Borromean windows of AAABB and its parts, in Morse wells

Particles move in the three-dimensional continuum at zero total momentum, with H = Σkᵢpᵢ² + gΣxᵢⱼ v(rᵢⱼ), p = −i∇ and v(r) = 3 exp(−2r) − exp(−r). Here k = ħ²/2m is 1 for A and 1 for B, and x is 0 for AA, 1 for AB and 0 for BB. Like particles are bosons. For AAB, ABB, AAAB, AABB and AAABB, numbered as written, bound the critical g above which H has negative spectrum. Which can be bound while none of their parts is?

Bounds are rounded outwards (lower ones down, upper ones up), which can only narrow a proved window. The table's ratios come from the printed bounds, and are also rounded outwards.

Counting nodes at zero energy shows that p² + gv first binds at g₀ ∈ [3.1332, 3.1333]. So a pair binds at g₀(kᵢ + kⱼ)/x, which is in [6.266, 6.267] for AB.
If the kinetic energy T is at least Σaᵢⱼpᵢⱼ², with each pᵢⱼ conjugate to rᵢⱼ, then H ≥ 0 for g ≤ g₀ min(a/x). The naive shares (kᵢ + kⱼ)/(number of bodies − 1) drop each pair's overall motion, and Hall and Post's (kᵢ + kⱼ)(mᵢ + mⱼ)/Σm do not. Better still, take a simplex with squared edges Dᵢⱼ, put (Dⱼₗ − Dᵢₗ)/2Dᵢⱼ of each spectator's pₗ into pᵢⱼ, match T whenever pᵢ = −pⱼ and the rest vanish, and tune D until a is nearly proportional to x. Shares and their equations are exact rationals, used unrounded, and decimals of a/x are rounded down. In the other direction, a trial state has negative energy above g = ⟨T⟩/⟨−Σxv⟩.

AAB. For AB, the naive a/x = 1 gives 3.133, and Hall and Post's 4/3 gives 4.177. Edges D₁₂ = 38 and D₁₃ = 26 give p₁₂ = (p₁ − p₂)/2 and p₁₃ = (p₁ − p₃)/2 − (3/13)p₂. Matching needs
a₁₂ + (361/338) a₁₃ = 2
(1/4) a₁₂ + (725/676) a₁₃ = 2
so T = (4/363) p₁₂² + (676/363) (p₁₃² + p₂₃²). Now a/x ≥ 1.862, and nothing binds up to 5.834.

ABB. For AB, the naive a/x = 1 gives 3.133, and Hall and Post's 4/3 gives 4.177. Edges D₁₂ = 26 and D₂₃ = 38 give p₁₂ = (p₁ − p₂)/2 + (3/13)p₃ and p₂₃ = (p₂ − p₃)/2. Matching needs
(725/676) a₁₂ + (1/4) a₂₃ = 2
(361/338) a₁₂ + a₂₃ = 2
so T = (676/363) (p₁₂² + p₁₃²) + (4/363) p₂₃². Now a/x ≥ 1.862, and nothing binds up to 5.834.

AAAB. For AB, the naive a/x = 2/3 gives 2.088, and Hall and Post's 1 gives 3.133. Edges D₁₂ = 136 and D₁₄ = 91 give p₁₂ = (p₁ − p₂)/2 and p₁₄ = (p₁ − p₄)/2 − (45/182)(p₂ + p₃). Matching needs
(3/2) a₁₂ + 1.1168 a₁₄ ≈ 2
(1/2) a₁₂ + 1.1278 a₁₄ ≈ 2
so T ≈ 0.01939 (p₁₂² + p₁₃² + p₂₃²) + 1.765 (p₁₄² + p₂₄² + p₃₄²). Now a/x ≥ 1.764, and nothing binds up to 5.526.

AABB. For AB, the naive a/x = 2/3 gives 2.088, and Hall and Post's 1 gives 3.133. Edges D₁₂ = 41, D₁₃ = 35 and D₃₄ = 41 give p₁₂ = (p₁ − p₂)/2, p₁₃ = (p₁ − p₃)/2 − (3/35)p₂ + (3/35)p₄ and p₃₄ = (p₃ − p₄)/2. Matching needs
a₁₂ + (1681/1225) a₁₃ = 2
(1/4) a₁₂ + (3363/2450) a₁₃ + (1/4) a₃₄ = 2
(1681/1225) a₁₃ + a₃₄ = 2
so T = (1/841) p₁₂² + (1225/841) (p₁₃² + p₁₄² + p₂₃² + p₂₄²) + (1/841) p₃₄². Now a/x ≥ 1.456, and nothing binds up to 4.561.

AAABB. For AB, the naive a/x = 1/2 gives 1.566, and Hall and Post's 4/5 gives 2.506. Edges D₁₂ = 80, D₁₄ = 64 and D₄₅ = 65 give p₁₂ = (p₁ − p₂)/2, p₁₄ = (p₁ − p₄)/2 − (1/8)(p₂ + p₃) + (1/128)p₅ and p₄₅ = (p₄ − p₅)/2. Matching needs
(3/2) a₁₂ + (25/16) a₁₄ = 2
(1/2) a₁₂ + 1.5588 a₁₄ + (1/4) a₄₅ ≈ 2
1.5472 a₁₄ + a₄₅ ≈ 2
so T ≈ 0.0001875 (p₁₂² + p₁₃² + p₂₃²) + 1.280 (p₁₄² + p₁₅² + p₂₄² + p₂₅² + p₃₄² + p₃₅²) + 0.01981 p₄₅². Now a/x ≥ 1.279, and nothing binds up to 4.007.

Sums of correlated Gaussians (their number and time in brackets) give upper bounds. The last column is the critical g relative to the g at which one of the cluster's pairs first binds, so it is at most 1.
cluster | critical g ≥ | ≤, small basis | ≤, large basis | ratio
AAB | 5.834 | 6.340 (8, 0.2 s) | 6.225 (32, 1.5 s) | [0.930, 0.994]
ABB | 5.834 | 6.290 (8, 0.2 s) | 6.227 (32, 1.4 s) | [0.930, 0.994]
AAAB | 5.526 | 6.280 (6, 0.3 s) | 6.142 (28, 4.8 s) | [0.881, 0.981]
AABB | 4.561 | 5.537 (10, 0.5 s) | 5.506 (48, 13 s) | [0.727, 0.879]
AAABB | 4.007 | 5.072 (6, 1.2 s) | 5.021 (28, 27 s) | [0.639, 0.802]
AAB is bound with no bound part for 6.225 < g ≤ 6.266. ABB is bound with no bound part for 6.227 < g ≤ 6.266. AAAB has negative spectrum before any pair does, but AAB is only excluded up to 5.834, so which of them binds first is undecided. AABB is bound with no bound part for 5.506 < g ≤ 5.834. AAABB has negative spectrum before any pair does, but AABB is only excluded up to 4.561, so which of them binds first is undecided.